Rabi-coupled bosons on the square tube at filling 1

Each site of the infinite square tube (four legs, joined by a ring of rungs at every step) holds any number of bosons a and b, with n = n_a + n_b. A site has 2 leg bonds and 2 rung bonds.
H = −Σ_leg K_ij − ¼ Σ_rung K_ij + Σ u_i, with K_ij = a_i†a_j + b_i†b_j + h.c. and u = 6n_a(n_a − 1) + 6n_b(n_b − 1) − 6n_a n_b − 3(a†b + b†a).
Bound e, the lowest energy per site at mean density ⟨n⟩ = 1.

Bounds and percentage ranges are rounded outwards (lower ends down, upper ends up). Gaps and other percentages come from the printed numbers.

Anderson's bound writes H as a sum of overlapping cluster Hamiltonians h, each at least its lowest level. A chemical potential handles the density: replacing u by v = u + 5.1n shifts e by 5.1. Each h conserves N = Σ n, so small N can be diagonalized (levels at or near the minimum are rounded down, to certified floors). For the tail of large N, h is bounded by a sum of one-site floors, since ±K_ij ≤ n_i + n_j, and minimizing over the composition, with a†b + b†a ≤ n, gives u ≥ (3/2)n² − 9n.
A leg bond has h = −K₁₂ + 0.4(v₁ + v₂). On |b, b⟩, |a, b⟩, |a, a⟩, |b², 0⟩, |ab, 0⟩, |a², 0⟩ (symmetrized) it is [4.08, −1.2√2, 0, −2, 0, 0; −1.2√2, 4.08, −1.2√2, 0, −2, 0; 0, −1.2√2, 4.08, 0, 0, −2; −2, 0, 0, 8.88, −1.2√2, 0; 0, −2, 0, −1.2√2, 1.68, −1.2√2; 0, 0, −2, 0, −1.2√2, 8.88]. For N = 0…5 the lowest levels are 0, −0.16, −0.5773, −0.54, −0.286, 0.767, and none is below 2.304 from there to N = 8. For whole n the floor is 0.6n² − 2.56n ≥ 3n − 12.8 on each end, so h ≥ 3N − 25.6, which is at least 1.4 from N = 9 on.
A rung bond has 1/4 times the h of a leg bond.
So e ≥ −5.1 − 0.5773 − 0.1444 ≥ −5.822.

Trial states bound e from above. The best Gutzwiller product of one-site states that was found has probabilities P(0), P(1), … ≈ 0.329, 0.380, 0.254, 0.035, 0.002, <0.001, … with |⟨a⟩| = 0.66 and |⟨b⟩| = 0.66. From its unrounded amplitudes, on-site energy −3.3195 and hopping −2.1475 give e ≤ −5.467. Products of clusters of 2 sites, holding 1/2 of the leg bonds, give −5.485. Matrix-product states of bond dimension 2, 4 and 8 give −5.479, −5.485 and −5.503.

In the table, a cluster's bonds first have equal weights within a class, each with its share of its ends. Then each u, n and bond gets its own weight. The chemical potential is optimized for every entry. Sectors up to the listed N are certified one by one, on symmetric states, which hold the lowest level by Perron–Frobenius. Gaps from the reweighted bounds to −5.503 are relative to T = 2.17, the size of the hopping energy in the matrix-product state.
clusters | sites | N ≤ | states in the largest sector | e ≥ (equal) | e ≥ (reweighted) | gap | seconds
bonds | 2, 2 | 18 | 670 | −5.822 | −5.822 | 15% | 0.5
pairs of adjacent bonds of one class | 3, 3 | 14 | 5916 | −5.647 | −5.647 | 6.6% | 1
4-rings | 4, 4 | 18 | 120340 | −5.693 | −5.643 | 6.5% | 38

Once averaged over the lattice's symmetries, a state has the same ⟨n⟩, ⟨u⟩ and ⟨K⟩ throughout each class, and reweighting exploits that. The optimum of the equally weighted 4-rings has these uncertified averages:
part | averages | its best share of the class's u or K
α: 4 sites of degree 2 | ⟨n⟩ = 1.00, ⟨u⟩ = −3.446 | 1.00
2 leg bonds α–α | ⟨K⟩ = 1.86 | 1.00
2 rung bonds α–α | ⟨K⟩ = 1.15 | 0.99
β: 4 sites of degree 2 | ⟨n⟩ = 1.00, ⟨u⟩ = −3.365 | <0.01
4 rung bonds β–β | ⟨K⟩ = 1.80 | 0.01
After reweighting, and leaving out any cluster whose bonds get almost no weight, ⟨u⟩ = −3.392 on sites, ⟨K⟩ = 1.85 on leg bonds and ⟨K⟩ = 1.62 on rung bonds. Leaving the weights of n, of u or of the bonds unoptimized gives −5.667, −5.662 or −5.691. With all weights free, also making equivalent sites agree on every P(n) up to n = 4 adds nothing visible. Thus −5.643 ≤ e ≤ −5.503, and the Gutzwiller bound is too high by 1.6% to 8.2% of T.

With the hopping scaled by s, using reweighted bonds:
s | e ≥ | Gutzwiller e ≤
1/4 | −4.180 | −4.013
1/2 | −4.684 | −4.441
3/4 | −5.242 | −4.939
5/4 | −6.413 | −6.011
3/2 | −7.011 | −6.567
2 | −8.220 | −7.703
As e is concave in s, the true hopping energy at s = 1 is at least (−8.22 + 5.503)/1 = −2.717 and at most (−5.503 + 4.18)/0.75 = −1.764.